7 repelling beads joined by 7 springs

Classical beads a to g move in three dimensions. Each of the springs ab, bc, cd, de, ef, eg, fg has the energy r²/2, and each of the 21 pairs of beads adds 1/r³, r being their distance. Springs can cross. Enclose the lowest energy E₀.

Bounds are rounded outwards (lower ones down, upper ones up), the best c down, and energies in other dimensions up. Gaps come from the printed bounds.

For any w > 0, 1/r³ ≥ m(w) − wr²/2 with m = (5/2)(w/3)^(3/5), and equality at w = 3/r⁵. Giving each pair a weight w leaves Σ m(w) plus a quadratic form in the positions, with the matrix Ω = L − L(w), where L is the springs' graph Laplacian and L(w) that of the weights. So Ω ⪰ 0 proves E₀ ≥ Σ m(w).

Equal weights. The degrees are 1, 2, 2, 2, 3, 2, 2, and det(λ − L) = λ(λ − 1)(λ − 3)(λ⁴ − 10λ³ + 33λ² − 38λ + 7). Its lowest nonzero root, 0.22538, must cover the eigenvalue 7w of L(w), so w = 0.03219 (rounded down) and E₀ ≥ 3.45.

Paths. There are 7, 5, 4, 3, 2 pairs at graph distances D = 1, 2, 3, 4, 5. Try w = c/D⁵. By Cauchy–Schwarz a pair's r² is at most D times the sum of r² along a shortest path, so it loads each spring there by c/D⁴, shared equally among such paths. The loads, divided by c, are
de: 1 + 3/16 + 3/81 + 3/256 + 2/625 = 1.2395
cd: 1 + 2/16 + 4/81 + 3/256 + 2/625 = 1.1893
bc: 1 + 2/16 + 2/81 + 3/256 + 2/625 = 1.1646
ab: 1 + 1/16 + 1/81 + 1/256 + 2/625 = 1.082
ef eg: 1 + 1/16 + 1/81 + 1/256 + 1/625 = 1.0804
fg: 1
Loads up to 1 keep Ω ⪰ 0, so c ≈ 0.8068. The unrounded c gives m ≈ 1.1369, 0.1421, 0.0421, 0.0178, 0.0091 and E₀ ≥ 8.90. Testing Ω directly allows c = 0.8519, for 9.20.

Free weights. E is convex in the Gram matrix of the beads, so its minimum in 6 dimensions is easy to find, and its unrounded distances give the best w, here rounded down.
pairs | D | r | w | m
ab | 1 | 1.265 | 0.926 | 1.23491
bc | 1 | 1.285 | 0.857 | 1.17884
cd | 1 | 1.290 | 0.838 | 1.16309
de | 1 | 1.307 | 0.787 | 1.12009
ef eg | 1 | 1.269 | 0.912 | 1.22367
fg | 1 | 1.239 | 1.02 | 1.30866
ac | 2 | 2.550 | 0.0278 | 0.15069
bd | 2 | 2.575 | 0.0264 | 0.14609
ce | 2 | 2.597 | 0.0253 | 0.14241
df dg | 2 | 2.492 | 0.0312 | 0.16150
ad | 3 | 3.840 | 0.00359 | 0.04413
be | 3 | 3.882 | 0.0034 | 0.04271
cf cg | 3 | 3.756 | 0.00401 | 0.04716
ae | 4 | 5.147 | 0.00083 | 0.01833
bf bg | 4 | 5.027 | 0.000934 | 0.01967
af ag | 5 | 6.284 | 0.000306 | 0.01007
Ω has the diagonal 0.041, 0.185, 0.244, 0.283, 0.359, 0.032, 0.032, and exact elimination finds only the positive pivots 0.04, 0.05, 0.06, 0.07, 0.005, 0.006. So E₀ ≥ 9.4740. Weights of 14 digits (<0.01 s) give 9.4820083, and with the best of 150 descents in 3D,
9.4820083 ≤ E₀ ≤ 9.4820084.

Relative to the upper bound, the gap is 64% with equal weights, 6.1% with paths, 3.0% with the best c and under 0.0001% with free weights. The relaxed optimum spans 2 dimensions (numerically), with Σx² = 36.0, 0.768 along its principal axes. In a ground state the form ½ Σ Ω_ij x_i·x_j of the 14-digit weights can't exceed their gap, 1×10⁻⁷. Past its lowest 3, the eigenvalues of that Ω exceed 0.026, so the squared distances from a plane sum to at most 8×10⁻⁶. In 1D the best found is 10.690.